Which orbitals need the T2′ condition

Example 1: the singlet CN₂ (SMILES [N]C#N), in 6-311G

The singlet CN₂ (SMILES [N]C#N, with its heavy atoms numbered from the left). Its nuclei are fixed at these points, in Å:
N1 0 0 1.207
C 0 0 0
N3 0 0 −1.207
We keep 14 electrons in 36 localized RHF/6-311G orbitals, and freeze 6 core electrons. Filled in Hartree–Fock: 1 = sp(N1), 2 = σ(N1–C), 3 = πx(N1–C), 4 = πy(N1–C–N3), 5 = σ(C–N3), 6 = πx(C–N3), 7 = sp(N3). Empty: 8 = πy*(N1–C), 9 = σ*(N1–C), 10 = πx*(N1–C–N3), 11 = πy*(C–N3), 12 = σ*(C–N3). Outer (empty, and beyond the valence shells): 13–20 = s, s′, px, py, pz, px′, py′, pz′ on N1; 21–28 = s, s′, px, py, pz, px′, py′, pz′ on C; 29–36 = s, s′, px, py, pz, px′, py′, pz′ on N3.

H is the Hamiltonian in these orbitals, defined by its integrals rounded to doubles, and E₀ is its lowest singlet energy, in this finite basis and not the continuum. Energies are in millihartree, measured from the Hartree–Fock energy, rounded to −146.57585 hartree. Hartree–Fock means the solution that our iterations reach, which need not be the lowest. Bounds are proved, rounding errors included, and other numbers are only computed. The bounds are rounded outwards, and the windows between them come from the printed numbers, as do percentages. A solve can stop short of its optimum, usually by under 0.1 millihartree, so two solves of the same program can differ slightly.

A lower bound L comes from a semidefinite program that writes H − L as a sum of squares, plus terms that vanish at this electron number and spin. The P, Q and G conditions supply the squares O†O in which O is a sum of terms a_p a_q (P), of terms a†_p a†_q (Q), or of terms a†_p a_q and a constant (G). The T2′ condition supplies (C + u)†(C + u) + (C + v)(C + v)†, whose three-body parts cancel. Here C is a sum of cubic terms a†_p a_q a_r, and u and v are sums of single annihilators. We use the doublet part of T2′, in which C has spin ½ and is a sum of terms E_pq a_r, where E_pq = a†_p↑ a_q↑ + a†_p↓ a_q↓. The dual program minimizes the energy over one- and two-electron density matrices that give the vanishing terms a zero mean and no allowed square a negative one. No real state need have these relaxed density matrices. A square's mean is a quadratic form in its coefficients, so each condition says that this form's matrix has no negative eigenvalue. To write it, we normal-order the terms with respect to Hartree–Fock, and count distinct products of spin-orbital operators as orthonormal.

An upper bound comes from a trial state, for which we try two or more choices of orbitals and starting point, suggested by a rough solve with T2′, and keep the most promising. Apart from the bound, we compute the state's second-order perturbation correction, from a random sample of its terms if there are too many to sum.

A selected-CI trial state of about 1 million determinants in natural orbitals gives E₀ ≤ −331.5, and second-order perturbation theory would lower its energy by 5.3. P, Q and G give E₀ ≥ −477.8, so the window between the bounds is 146.3 wide.

The whole T2′ matrix has rows for 36³ = 46656 index triples pqr. It gives E₀ ≥ −348.2, a window of 16.7. To see which orbitals it needs, we now allow only the triples with at least two indices in a set A, and let u and v range over all orbitals. Each round tries adding each group of orbitals to A, and keeps the change that gains most. Where two tries are the same up to symmetry, we may solve just one. We stop once we have 94% of the whole matrix's gain or 70% of its triples, or when only one group is left. A group's change in occupation is the sum of |occupation − Hartree–Fock occupation| over its orbitals.
group | orbitals | change in occupation in the trial state | in the relaxed density matrices of P, Q and G
sp(N1) | 1 | 0.026 | 0.066
σ(N1–C) | 2, 9 | 0.045 | 0.072
π(N1–C) | 3, 8 | 1.094 | 1.126
π(N1–C–N3) | 4, 10 | 0.185 | 0.257
σ(C–N3) | 5, 12 | 0.045 | 0.072
π(C–N3) | 6, 11 | 1.094 | 1.126
sp(N3) | 7 | 0.026 | 0.066
outer(N1) | 13–20 | 0.029 | 0.047
outer(C) | 21–28 | 0.016 | 0.032
outer(N3) | 29–36 | 0.029 | 0.047

Before trying a change, we find the lowest and the fifth-lowest eigenvalue of the enlarged T2′ matrix at the present relaxed density matrices, in thousandths. A negative eigenvalue is a violation, and any above −0.05 is shown as 0. We also find the excess pair energy: how much lower the relaxed density matrices put the mean of H's double excitations ij → ab, from occupied to empty orbitals, than the trial state does. It counts the excitations whose four indices would contain an allowed triple for the first time. We leave it out where it is negligible for every change, and altogether if the relaxed one-electron density matrix, with either none or all of the triples, is far from the trial state's.

Round 1, with A empty.
change | new triples | lowest eigenvalue | fifth | excess pair energy
sp(N1) | 106 | 0 | 0 | 7.3
σ(N1–C) | 416 | −3.7 | −2.4 | 17.3
π(N1–C) | 416 | −6.4 | 0 | 8.3
π(N1–C–N3) | 416 | −10.9 | −3.4 | 19.2
σ(C–N3) | 416 | −3.7 | −2.4 | 17.3
π(C–N3) | 416 | −6.4 | 0 | 8.3
sp(N3) | 106 | 0 | 0 | 7.3
outer(N1) | 5888 | −0.5 | −0.1 | 7.8
outer(C) | 5888 | 0 | 0 | 4.2
outer(N3) | 5888 | −0.5 | −0.1 | 7.8
Gains (here and below, from the unrounded bounds), largest first: σ(N1–C) 0.50, σ(C–N3) 0.50, π(N1–C–N3) 0.14, sp(N1) 0.01, sp(N3) 0.01, outer(C) 0.01, π(N1–C) 0.00, π(C–N3) 0.00, outer(N1) 0.00, outer(N3) 0.00.
We add σ(N1–C), which allows 2³ + 3·2²·34 = 416 triples and gives E₀ ≥ −477.3, a window of 145.8.

Round 2, with A = {2, 9}.
change | new triples | lowest eigenvalue | fifth | excess pair energy
sp(N1) | 502 | −6.9 | −3.7 | 11.1
π(N1–C) | 1184 | −16.7 | −7.1 | 13.3
π(N1–C–N3) | 1184 | −13.0 | −6.6 | 25.1
σ(C–N3) | 1184 | −7.1 | −5.4 | 21.7
π(C–N3) | 1184 | −17.6 | −10.1 | 12.1
sp(N3) | 502 | −2.6 | −1.8 | 8.6
outer(N1) | 8384 | −3.9 | −1.6 | 9.5
outer(C) | 8384 | −2.3 | −1.5 | 6.0
outer(N3) | 8384 | −1.5 | −0.8 | 8.6
Gains, largest first: π(C–N3) 5.0, π(N1–C) 4.8, σ(C–N3) 3.8, π(N1–C–N3) 3.1, outer(N1) 3.0, sp(N1) 2.3, outer(C) 1.2, outer(N3) 0.72, sp(N3) 0.34.
We add π(C–N3), which allows 4³ + 3·4²·32 = 1600 triples and gives E₀ ≥ −472.3, a window of 140.8.

Round 3, with A = {2, 6, 9, 11}.
change | new triples | lowest eigenvalue | fifth | excess pair energy
sp(N1) | 850 | −11.1 | −6.1 | 10.1
π(N1–C) | 1856 | −41.0 | −26.8 | 12.5
π(N1–C–N3) | 1856 | −32.7 | −24.2 | 24.7
σ(C–N3) | 1856 | −13.5 | −9.7 | 23.8
sp(N3) | 850 | −10.7 | −7.1 | 11.2
outer(N1) | 10496 | −5.9 | −3.9 | 9.9
outer(C) | 10496 | −4.2 | −3.1 | 6.0
outer(N3) | 10496 | −6.8 | −4.2 | 10.8
Gains, largest first: π(N1–C) 19.9, π(N1–C–N3) 19.0, σ(C–N3) 12.1, outer(N1) 6.6, sp(N1) 5.4, outer(N3) 4.9, sp(N3) 4.6, outer(C) 4.3.
We add π(N1–C), which allows 6³ + 3·6²·30 = 3456 triples and gives E₀ ≥ −452.4, a window of 120.9.

Round 4, with A = {2, 3, 6, 8, 9, 11}.
change | new triples | lowest eigenvalue | fifth | excess pair energy
sp(N1) | 1150 | −13.4 | −8.6 | 10.4
π(N1–C–N3) | 2432 | −23.0 | −13.7 | 23.1
σ(C–N3) | 2432 | −17.9 | −11.7 | 24.1
sp(N3) | 1150 | −13.9 | −9.6 | 11.4
outer(N1) | 12224 | −8.3 | −5.6 | 9.6
outer(C) | 12224 | −6.3 | −4.6 | 7.3
outer(N3) | 12224 | −10.2 | −5.9 | 11.3
Gains, largest first: π(N1–C–N3) 23.7, σ(C–N3) 20.1, sp(N1) 15.9, outer(N1) 15.3, outer(C) 10.4, outer(N3) 10.3, sp(N3) 10.0.
We add π(N1–C–N3), which allows 8³ + 3·8²·28 = 5888 triples and gives E₀ ≥ −428.7, a window of 97.2.

Round 5, with A = {2–4, 6, 8–11}.
change | new triples | lowest eigenvalue | fifth | excess pair energy
sp(N1) | 1402 | −9.9 | −5.7 | 8.1
σ(C–N3) | 2912 | −11.9 | −6.3 | 14.6
sp(N3) | 1402 | −9.6 | −6.2 | 9.5
outer(N1) | 13568 | −8.1 | −4.7 | 7.8
outer(C) | 13568 | −6.0 | −4.1 | 5.8
outer(N3) | 13568 | −11.4 | −5.4 | 11.8
Gains, largest first: σ(C–N3) 21.7, sp(N1) 19.7, outer(N1) 18.0, outer(N3) 17.0, outer(C) 14.4, sp(N3) 13.7.
We add σ(C–N3), which allows 10³ + 3·10²·26 = 8800 triples and gives E₀ ≥ −407.0, a window of 75.5.

Round 6, with A = {2–6, 8–12}.
change | new triples | lowest eigenvalue | fifth | excess pair energy
sp(N1) | 1606 | −9.0 | −5.0 | 8.1
sp(N3) | 1606 | −9.0 | −5.0 | 8.1
outer(N1) | 14528 | −7.6 | −4.2 | 7.2
outer(C) | 14528 | −4.7 | −3.3 | 2.8
outer(N3) | 14528 | −7.6 | −4.2 | 7.2
Gains, largest first: sp(N1) 19.7, sp(N3) 19.7, outer(N1) 17.8, outer(N3) 17.8, outer(C) 13.6.
We add sp(N1), which allows 11³ + 3·11²·25 = 10406 triples and gives E₀ ≥ −387.3, a window of 55.8.

Round 7, with A = {1–6, 8–12}.
change | new triples | lowest eigenvalue | fifth | excess pair energy
sp(N3) | 1690 | −8.1 | −4.0 | 8.0
outer(N1) | 14864 | −5.1 | −2.2 | 0.5
outer(C) | 14864 | −3.7 | −2.1 | 1.4
outer(N3) | 14864 | −7.0 | −3.7 | 6.6
Gains, largest first: sp(N3) 18.9, outer(N3) 16.8, outer(N1) 12.5, outer(C) 11.3.
We add sp(N3), which allows 12³ + 3·12²·24 = 12096 triples and gives E₀ ≥ −368.3, a window of 36.8.

Round 8, with A = {1–12}.
change | new triples | lowest eigenvalue | fifth
outer(N1) | 15104 | −4.9 | −2.1
outer(C) | 15104 | −2.9 | −1.6
outer(N3) | 15104 | −4.8 | −2.1
Gains, largest first: outer(N1) 11.2, outer(N3) 11.2, outer(C) 8.5.
We add outer(N1), which allows 20³ + 3·20²·16 = 27200 triples and gives E₀ ≥ −357.2, a window of 25.7.

Round 9, with A = {1–20}.
change | new triples | lowest eigenvalue | fifth
outer(C) | 13568 | −1.5 | −1.0
outer(N3) | 13568 | −3.7 | −1.4
Gains, largest first: outer(N3) 7.5, outer(C) 6.2.
We add outer(N3), which allows 28³ + 3·28²·8 = 40768 triples and gives E₀ ≥ −349.6, a window of 18.1.

So 87% of the triples gain 128.2 of the possible 129.6, or 99%.

Example 2: cyanamide with its C–N3 bond stretched to 1.35 Å, in 6-31G

The definitions and methods carry over from above, with every symbol now referring to this example.

Cyanamide (CH₂N₂, SMILES NC#N, with its heavy atoms numbered from the left), with its C–N3 bond stretched from 1.15 to 1.35 Å. Its nuclei are fixed at these points, in Å:
N1 −1.166 0.07 0
C 0.152 −0.005 0
N3 1.502 −0.009 0
H4 −1.632 −0.2 −0.853
H5 −1.632 −0.2 0.853
We keep 16 electrons in 28 localized RHF/6-31G orbitals, and freeze 6 core electrons. Filled in Hartree–Fock: 1 = sp(N1), 2 = σ(N1–C), 3 = σ(N1–H4), 4 = σ(N1–H5), 5 = σ(C–N3), 6 = π(C–N3), 7 = πz(C–N3), 8 = sp(N3). Empty: 9 = σ*(N1–C), 10 = σ*(N1–H4), 11 = σ*(N1–H5), 12 = σ*(C–N3), 13 = π*(C–N3), 14 = πz*(C–N3). Outer (empty, and beyond the valence shells): 15–18 = s, px, py, pz on N1; 19–22 = s, px, py, pz on C; 23–26 = s, px, py, pz on N3; 27 = s on H4; 28 = s on H5.

Energies are in millihartree, measured from the Hartree–Fock energy, rounded to −147.77347 hartree.

A selected-CI trial state of about 1 million determinants in localized orbitals gives E₀ ≤ −361.8, and second-order perturbation theory would lower its energy by 3.9. P, Q and G give E₀ ≥ −464.2, so the window between the bounds is 102.4 wide.

The whole T2′ matrix has rows for 28³ = 21952 index triples pqr. It gives E₀ ≥ −370.0, a window of 8.2. To see which orbitals it needs, we now allow only the triples with at least two indices in a set A, and let u and v range over all orbitals.
group | orbitals | change in occupation in the trial state | in the relaxed density matrices of P, Q and G
sp(N1) | 1 | 0.032 | 0.067
σ(N1–C) | 2, 9 | 0.054 | 0.080
N1–H bonds | 3, 4, 10, 11 | 0.097 | 0.147
σ(C–N3) | 5, 12 | 0.074 | 0.096
π(C–N3) | 6, 7, 13, 14 | 0.450 | 0.582
sp(N3) | 8 | 0.027 | 0.050
outer(N) | 15–18, 23–26 | 0.049 | 0.076
outer(C) | 19–22 | 0.015 | 0.029
outer(H) | 27, 28 | 0.003 | 0.008

Round 1, with A empty.
change | new triples | lowest eigenvalue | fifth | excess pair energy
sp(N1) | 82 | 0 | 0 | 5.0
σ(N1–C) | 320 | −3.1 | −1.9 | 18.0
N1–H bonds | 1216 | −7.9 | −6.5 | 25.9
σ(C–N3) | 320 | −1.8 | −0.5 | 15.1
π(C–N3) | 1216 | −11.1 | −8.6 | 38.4
sp(N3) | 82 | 0 | 0 | 6.6
outer(N) | 4352 | −0.6 | −0.2 | 14.2
outer(C) | 1216 | 0 | 0 | 4.4
outer(H) | 320 | 0 | 0 | 1.1
Gains (here and below, from the unrounded bounds), largest first: N1–H bonds 4.5, π(C–N3) 2.5, σ(N1–C) 0.24, σ(C–N3) 0.07, outer(N) 0.04, sp(N1) 0.00, sp(N3) 0.00, outer(C) 0.00, outer(H) 0.00.
We add N1–H bonds, which allows 4³ + 3·4²·24 = 1216 triples and gives E₀ ≥ −459.7, a window of 97.9.

Round 2, with A = {3, 4, 10, 11}.
change | new triples | lowest eigenvalue | fifth | excess pair energy
sp(N1) | 634 | −5.3 | −3.7 | 10.7
σ(N1–C) | 1376 | −6.5 | −5.0 | 19.3
σ(C–N3) | 1376 | −4.8 | −2.9 | 16.4
π(C–N3) | 3136 | −19.3 | −13.7 | 42.2
sp(N3) | 634 | −1.4 | −0.9 | 7.3
outer(N) | 7424 | −5.0 | −3.1 | 14.1
outer(C) | 3136 | −1.8 | −1.4 | 5.3
outer(H) | 1376 | −1.4 | −1.2 | 0.9
Gains, largest first: π(C–N3) 12.5, σ(N1–C) 8.3, outer(N) 7.6, sp(N1) 5.8, σ(C–N3) 1.9, outer(H) 1.8, outer(C) 1.6, sp(N3) 0.37.
We add π(C–N3), which allows 8³ + 3·8²·20 = 4352 triples and gives E₀ ≥ −447.2, a window of 85.4.

Round 3, with A = {3, 4, 6, 7, 10, 11, 13, 14}.
change | new triples | lowest eigenvalue | fifth | excess pair energy
sp(N1) | 994 | −10.7 | −5.9 | 9.9
σ(N1–C) | 2048 | −12.1 | −8.2 | 17.2
σ(C–N3) | 2048 | −11.5 | −8.6 | 15.0
sp(N3) | 994 | −7.1 | −4.8 | 9.4
outer(N) | 8960 | −10.6 | −5.8 | 17.1
outer(C) | 4288 | −6.7 | −3.6 | 7.7
outer(H) | 2048 | −1.8 | −1.2 | 1.1
Gains, largest first: outer(N) 20.5, σ(N1–C) 19.0, σ(C–N3) 14.8, sp(N1) 11.0, outer(C) 8.6, sp(N3) 6.8, outer(H) 2.6.
We add outer(N), which allows 16³ + 3·16²·12 = 13312 triples and gives E₀ ≥ −426.7, a window of 64.9.

Round 4, with A = {3, 4, 6, 7, 10, 11, 13–18, 23–26}.
change | new triples | lowest eigenvalue | fifth | excess pair energy
sp(N1) | 1138 | −9.4 | −5.1 | 6.3
σ(N1–C) | 2240 | −11.2 | −6.7 | 13.6
σ(C–N3) | 2240 | −10.4 | −7.2 | 12.4
sp(N3) | 1138 | −6.4 | −4.1 | 3.0
outer(C) | 4288 | −7.1 | −3.9 | 8.0
outer(H) | 2240 | −1.7 | −1.2 | 0.9
Gains, largest first: σ(N1–C) 21.4, σ(C–N3) 19.7, outer(C) 11.4, sp(N1) 10.2, sp(N3) 8.2, outer(H) 3.0.
We add σ(N1–C), which allows 18³ + 3·18²·10 = 15552 triples and gives E₀ ≥ −405.3, a window of 43.5.

So 71% of the triples gain 58.9 of the possible 94.2, or 63%.

Example 3: guanidine with its C–N3 bond stretched to 2.30 Å, in 6-31G

The definitions and methods carry over from above, with every symbol now referring to this example.

Guanidine (CH₅N₃, SMILES NC(N)=N, with its heavy atoms numbered from the left), with its C–N3 bond stretched from 1.38 to 2.30 Å. Its nuclei are fixed at these points, in Å:
N1 0.089 −0.724 1.264
C 0.016 0.219 0.249
N3 −0.126 −0.685 −1.862
N4 0.025 1.478 0.383
H5 −0.153 −0.393 2.185
H6 −0.266 −1.643 1.055
H7 0.352 −1.561 −1.999
H8 0.045 −0.003 −2.584
H9 0.013 1.798 1.346
We keep 24 electrons in 42 localized RHF/6-31G orbitals, and freeze 8 core electrons. Filled in Hartree–Fock: 1 = sp(N1), 2 = σ(N1–C), 3 = σ(N1–H5), 4 = σ(N1–H6), 5 = σ(C–N3), 6 = σ(C–N4), 7 = π(C–N4), 8 = sp(N3), 9 = σ(N3–H7), 10 = σ(N3–H8), 11 = sp(N4), 12 = σ(N4–H9). Empty: 13 = σ*(N1–C), 14 = σ*(N1–H5), 15 = σ*(N1–H6), 16 = σ*(C–N3), 17 = σ*(C–N4), 18 = π*(C–N4), 19 = σ*(N3–H7), 20 = σ*(N3–H8), 21 = σ*(N4–H9). Outer (empty, and beyond the valence shells): 22–25 = s, px, py, pz on N1; 26–29 = s, px, py, pz on C; 30–33 = s, px, py, pz on N3; 34–37 = s, px, py, pz on N4; 38 = s on H5; 39 = s on H6; 40 = s on H7; 41 = s on H8; 42 = s on H9.

Energies are in millihartree, measured from the Hartree–Fock energy, rounded to −203.84541 hartree.

A selected-CI trial state of about 2 million determinants in localized orbitals gives E₀ ≤ −486.2, and second-order perturbation theory would lower its energy by 14.2. P, Q and G give E₀ ≥ −660.0, so the window between the bounds is 173.8 wide.

The whole T2′ matrix has rows for 42³ = 74088 index triples pqr. It gives E₀ ≥ −510.4, a window of 24.2. To see which orbitals it needs, we now allow only the triples with all three indices in a set A, and let u and v range over all orbitals. Each round tries adding each group of orbitals to A, and also loosening the rule so that a triple needs one index fewer in A, and keeps the change that gains most per new triple.
group | orbitals | change in occupation in the trial state | in the relaxed density matrices of P, Q and G
sp(N1) | 1 | 0.029 | 0.079
σ(N1–C) | 2, 13 | 0.056 | 0.091
N–H bonds | 3, 4, 9, 10, 12, 14, 15, 19–21 | 0.246 | 0.406
σ(C–N3) | 5, 16 | 0.381 | 0.532
σ(C–N4) | 6, 17 | 0.046 | 0.071
π(C–N4) | 7, 18 | 0.156 | 0.245
sp(N3) | 8 | 0.027 | 0.126
sp(N4) | 11 | 0.034 | 0.088
outer(heavy atoms) | 22–37 | 0.088 | 0.154
outer(H) | 38–42 | 0.010 | 0.024

We start with N–H bonds and σ(C–N3), where the trial state changes the occupations most. That allows 12³ = 1728 triples and gives E₀ ≥ −658.1, a window of 171.9.

Round 1, with A = {3–5, 9, 10, 12, 14–16, 19–21}.
change | new triples | lowest eigenvalue | fifth | excess pair energy
sp(N1) | 469 | −2.9 | −1.2 | 8.7
σ(N1–C) | 1016 | −7.4 | −5.3 | 18.4
σ(C–N4) | 1016 | −4.9 | −2.8 | 12.9
π(C–N4) | 1016 | −8.5 | −5.0 | 19.5
sp(N3) | 469 | −6.5 | −4.2 | 6.1
sp(N4) | 469 | −4.2 | −2.2 | 5.7
outer(heavy atoms) | 20224 | −9.9 | −5.7 | 28.6
outer(H) | 3185 | −2.6 | −1.8 | 6.0
looser rule | 12960 | −21.9 | −13.0 | 49.0
Gains (here and below, from the unrounded bounds), largest first: looser rule 24.5, outer(heavy atoms) 11.0, sp(N3) 3.8, σ(N1–C) 2.7, outer(H) 2.1, π(C–N4) 1.1, σ(C–N4) 0.71, sp(N4) 0.54, sp(N1) 0.51.
We add sp(N3), which allows 13³ = 2197 triples and gives E₀ ≥ −654.3, a window of 168.1.

Round 2, with A = {3–5, 8–10, 12, 14–16, 19–21}.
change | new triples | lowest eigenvalue | fifth | excess pair energy
sp(N1) | 547 | −3.0 | −1.4 | 8.8
σ(N1–C) | 1178 | −8.7 | −5.8 | 18.5
σ(C–N4) | 1178 | −5.5 | −3.7 | 13.0
π(C–N4) | 1178 | −13.7 | −5.9 | 18.6
sp(N4) | 547 | −6.8 | −3.1 | 6.0
outer(heavy atoms) | 22192 | −14.0 | −7.5 | 29.1
outer(H) | 3635 | −2.7 | −1.9 | 6.2
looser rule | 14703 | −26.1 | −15.5 | 48.4
Gains, largest first: looser rule 32.9, outer(heavy atoms) 18.4, outer(H) 3.4, σ(N1–C) 3.2, π(C–N4) 1.6, σ(C–N4) 0.98, sp(N4) 0.88, sp(N1) 0.56.
We add σ(N1–C), which allows 15³ = 3375 triples and gives E₀ ≥ −651.1, a window of 164.9.

Round 3, with A = {2–5, 8–10, 12–16, 19–21}.
change | new triples | lowest eigenvalue | fifth | excess pair energy
sp(N1) | 721 | −5.7 | −4.1 | 12.2
σ(C–N4) | 1538 | −11.1 | −7.5 | 14.8
π(C–N4) | 1538 | −18.0 | −8.0 | 26.3
sp(N4) | 721 | −9.1 | −4.7 | 6.9
outer(heavy atoms) | 26416 | −15.8 | −8.4 | 34.6
outer(H) | 4625 | −3.0 | −2.1 | 6.6
looser rule | 18225 | −26.7 | −17.6 | 54.4
Gains, largest first: looser rule 46.5, outer(heavy atoms) 28.2, σ(C–N4) 5.0, outer(H) 4.8, π(C–N4) 3.9, sp(N1) 3.5, sp(N4) 2.0.
We add sp(N1), which allows 16³ = 4096 triples and gives E₀ ≥ −647.7, a window of 161.5.

Round 4, with A = {1–5, 8–10, 12–16, 19–21}.
change | new triples | lowest eigenvalue | fifth | excess pair energy
σ(C–N4) | 1736 | −11.5 | −7.7 | 16.0
π(C–N4) | 1736 | −29.3 | −13.4 | 24.1
sp(N4) | 817 | −9.5 | −5.1 | 7.3
outer(heavy atoms) | 28672 | −16.5 | −9.3 | 35.0
outer(H) | 5165 | −2.9 | −2.2 | 7.2
looser rule | 19968 | −29.0 | −20.2 | 52.2
Gains, largest first: looser rule 58.2, outer(heavy atoms) 34.4, π(C–N4) 7.4, σ(C–N4) 5.9, outer(H) 5.8, sp(N4) 2.5.
We add π(C–N4), which allows 18³ = 5832 triples and gives E₀ ≥ −640.3, a window of 154.1.

Round 5, with A = {1–5, 7–10, 12–16, 18–21}.
change | new triples | lowest eigenvalue | fifth | excess pair energy
σ(C–N4) | 2168 | −17.2 | −10.0 | 21.4
sp(N4) | 1027 | −14.6 | −9.5 | 8.4
outer(heavy atoms) | 33472 | −19.3 | −11.9 | 37.3
outer(H) | 6335 | −3.0 | −2.5 | 7.4
looser rule | 23328 | −28.7 | −23.2 | 49.1
Gains, largest first: looser rule 73.9, outer(heavy atoms) 50.3, σ(C–N4) 12.6, outer(H) 7.2, sp(N4) 5.9.
We add σ(C–N4), which allows 20³ = 8000 triples and gives E₀ ≥ −627.7, a window of 141.5.

Round 6, with A = {1–10, 12–21}.
change | new triples | lowest eigenvalue | fifth | excess pair energy
sp(N4) | 1261 | −16.1 | −10.5 | 9.3
outer(heavy atoms) | 38656 | −21.7 | −14.3 | 39.9
outer(H) | 7625 | −3.0 | −2.5 | 7.7
looser rule | 26400 | −28.2 | −18.2 | 45.0
Gains, largest first: looser rule 82.9, outer(heavy atoms) 70.9, sp(N4) 13.1, outer(H) 8.7.
We add sp(N4), which allows 21³ = 9261 triples and gives E₀ ≥ −614.5, a window of 128.3.

Round 7, with A = {1–21}.
change | new triples | lowest eigenvalue | fifth | excess pair energy
outer(heavy atoms) | 41392 | −21.8 | −16.0 | 39.2
outer(H) | 8315 | −3.1 | −2.6 | 7.4
looser rule | 27783 | −17.1 | −12.6 | 43.4
Gains, largest first: looser rule 84.3, outer(heavy atoms) 84.0, outer(H) 9.7.
We loosen the rule to at least two indices in A, which allows 21³ + 3·21²·21 = 37044 triples and gives E₀ ≥ −530.3, a window of 44.1.

Round 8, with A = {1–21}.
change | new triples | lowest eigenvalue | fifth
outer(heavy atoms) | 34144 | −4.1 | −2.4
outer(H) | 12980 | −1.2 | −1.0
looser rule | 27783 | −4.0 | −2.5
Gains, largest first: looser rule 19.3, outer(heavy atoms) 16.8, outer(H) 4.9.
We loosen the rule to at least one index in A, which allows 42³ − 21³ = 64827 triples and gives E₀ ≥ −510.9, a window of 24.7.

So 88% of the triples gain 149.1 of the possible 149.6, or 100%.

Example 4: cyanamide with its N1–H5 bond stretched to 1.15 Å, in 3-21G

The definitions and methods carry over from above, with every symbol now referring to this example.

Cyanamide (CH₂N₂, SMILES NC#N, with its heavy atoms numbered from the left), with its N1–H5 bond stretched from 1.01 to 1.15 Å. Its nuclei are fixed at these points, in Å:
N1 0.074 0.019 1.098
C −0.005 0.003 −0.22
N3 −0.01 −0.009 −1.366
H4 −0.228 0.865 1.556
H5 −0.194 −0.959 1.64
We keep 16 electrons in 28 localized RHF/3-21G orbitals, and freeze 6 core electrons. Filled in Hartree–Fock: 1 = sp(N1), 2 = σ(N1–C), 3 = σ(N1–H4), 4 = σ(N1–H5), 5 = σ(C–N3), 6 = π(C–N3), 7 = π′(C–N3), 8 = sp(N3). Empty: 9 = σ*(N1–C), 10 = σ*(N1–H4), 11 = σ*(N1–H5), 12 = σ*(C–N3), 13 = π*(C–N3), 14 = π*′(C–N3). Outer (empty, and beyond the valence shells): 15–18 = s, px, py, pz on N1; 19–22 = s, px, py, pz on C; 23–26 = s, px, py, pz on N3; 27 = s on H4; 28 = s on H5.

Energies are in millihartree, measured from the Hartree–Fock energy, rounded to −147.06711 hartree.

A selected-CI trial state of about 500,000 determinants in localized orbitals gives E₀ ≤ −322.3, and second-order perturbation theory would lower its energy by 5.0. P, Q and G give E₀ ≥ −415.1, so the window between the bounds is 92.8 wide.

The whole T2′ matrix has rows for 28³ = 21952 index triples pqr. It gives E₀ ≥ −330.2, a window of 7.9. To see which orbitals it needs, we now allow only the triples with at least two indices in a set A, and let u and v range over all orbitals. Each round tries adding each group of orbitals to A, and also loosening the rule so that a triple needs one index fewer in A, and keeps the change that gains most per new triple.
group | orbitals | change in occupation in the trial state | in the relaxed density matrices of P, Q and G
sp(N1) | 1 | 0.026 | 0.061
σ(N1–C) | 2, 9 | 0.049 | 0.074
N1–H bonds | 3, 4, 10, 11 | 0.109 | 0.161
σ(C–N3) | 5, 12 | 0.037 | 0.051
π(C–N3) | 6, 7, 13, 14 | 0.267 | 0.360
sp(N3) | 8 | 0.022 | 0.042
outer s | 15, 19, 23, 27, 28 | 0.013 | 0.023
outer p | 16–18, 20–22, 24–26 | 0.040 | 0.065

We start with π(C–N3), where the trial state changes the occupations most. That allows 4³ + 3·4²·24 = 1216 triples and gives E₀ ≥ −412.2, a window of 89.9.

Round 1, with A = {6, 7, 13, 14}.
change | new triples | lowest eigenvalue | fifth | excess pair energy
sp(N1) | 634 | −8.3 | −5.0 | 9.6
σ(N1–C) | 1376 | −9.4 | −8.0 | 19.1
N1–H bonds | 3136 | −16.0 | −13.3 | 28.9
σ(C–N3) | 1376 | −7.2 | −4.5 | 12.9
sp(N3) | 634 | −4.7 | −3.7 | 8.0
outer s | 4130 | −2.9 | −1.9 | 8.2
outer p | 8586 | −8.2 | −4.4 | 19.7
looser rule | 6912 | −23.2 | −14.4 | 23.9
Gains (here and below, from the unrounded bounds), largest first: looser rule 28.1, N1–H bonds 15.1, outer p 13.0, σ(N1–C) 8.2, σ(C–N3) 7.7, sp(N3) 3.8, sp(N1) 3.5, outer s 2.6.
We add sp(N3), which allows 5³ + 3·5²·23 = 1850 triples and gives E₀ ≥ −408.4, a window of 86.1.

Round 2, with A = {6–8, 13, 14}.
change | new triples | lowest eigenvalue | fifth | excess pair energy
sp(N1) | 742 | −9.7 | −5.7 | 9.5
σ(N1–C) | 1580 | −9.9 | −7.9 | 19.2
N1–H bonds | 3496 | −16.6 | −14.2 | 28.4
σ(C–N3) | 1580 | −6.3 | −5.0 | 12.5
outer s | 4550 | −3.4 | −2.3 | 6.0
outer p | 9126 | −7.6 | −4.8 | 15.5
looser rule | 7935 | −21.8 | −14.7 | 20.6
Gains, largest first: looser rule 32.3, N1–H bonds 16.8, outer p 15.2, σ(C–N3) 14.2, σ(N1–C) 11.0, outer s 5.1, sp(N1) 5.0.
We add σ(C–N3), which allows 7³ + 3·7²·21 = 3430 triples and gives E₀ ≥ −394.2, a window of 71.9.

Round 3, with A = {5–8, 12–14}.
change | new triples | lowest eigenvalue | fifth | excess pair energy
sp(N1) | 922 | −10.5 | −5.8 | 9.5
σ(N1–C) | 1916 | −9.9 | −7.2 | 17.9
N1–H bonds | 4072 | −16.1 | −14.2 | 27.6
outer s | 5210 | −3.3 | −2.4 | 4.8
outer p | 9882 | −6.1 | −4.3 | 9.9
looser rule | 9261 | −18.1 | −12.5 | 15.7
Gains, largest first: looser rule 29.2, N1–H bonds 19.6, outer p 15.4, σ(N1–C) 15.0, sp(N1) 7.5, outer s 7.1.
We add sp(N1), which allows 8³ + 3·8²·20 = 4352 triples and gives E₀ ≥ −386.7, a window of 64.4.

Round 4, with A = {1, 5–8, 12–14}.
change | new triples | lowest eigenvalue | fifth | excess pair energy
σ(N1–C) | 2048 | −9.3 | −7.2 | 18.0
N1–H bonds | 4288 | −17.2 | −13.7 | 26.0
outer s | 5450 | −3.0 | −2.3 | 4.8
outer p | 10098 | −6.9 | −4.4 | 10.5
looser rule | 9600 | −12.6 | −11.1 | 16.1
Gains, largest first: looser rule 30.1, N1–H bonds 24.3, σ(N1–C) 16.3, outer p 16.2, outer s 7.7.
We add σ(N1–C), which allows 10³ + 3·10²·18 = 6400 triples and gives E₀ ≥ −370.4, a window of 48.1.

Round 5, with A = {1, 2, 5–9, 12–14}.
change | new triples | lowest eigenvalue | fifth | excess pair energy
N1–H bonds | 4576 | −13.5 | −9.3 | 18.1
outer s | 5750 | −2.3 | −1.9 | 3.6
outer p | 10206 | −4.5 | −3.5 | 6.7
looser rule | 9720 | −9.7 | −6.8 | 8.7
Gains, largest first: N1–H bonds 29.7, looser rule 27.5, outer p 15.9, outer s 8.5.
We add N1–H bonds, which allows 14³ + 3·14²·14 = 10976 triples and gives E₀ ≥ −340.7, a window of 18.4.

Round 6, with A = {1–14}.
change | new triples | lowest eigenvalue | fifth
outer s | 5630 | −1.5 | −1.0
outer p | 9126 | −2.5 | −1.4
looser rule | 8232 | −2.5 | −1.5
Gains, largest first: looser rule 10.3, outer p 8.6, outer s 6.1.
We loosen the rule to at least one index in A, which allows 28³ − 14³ = 19208 triples and gives E₀ ≥ −330.4, a window of 8.1.

So 88% of the triples gain 84.7 of the possible 84.9, or 100%.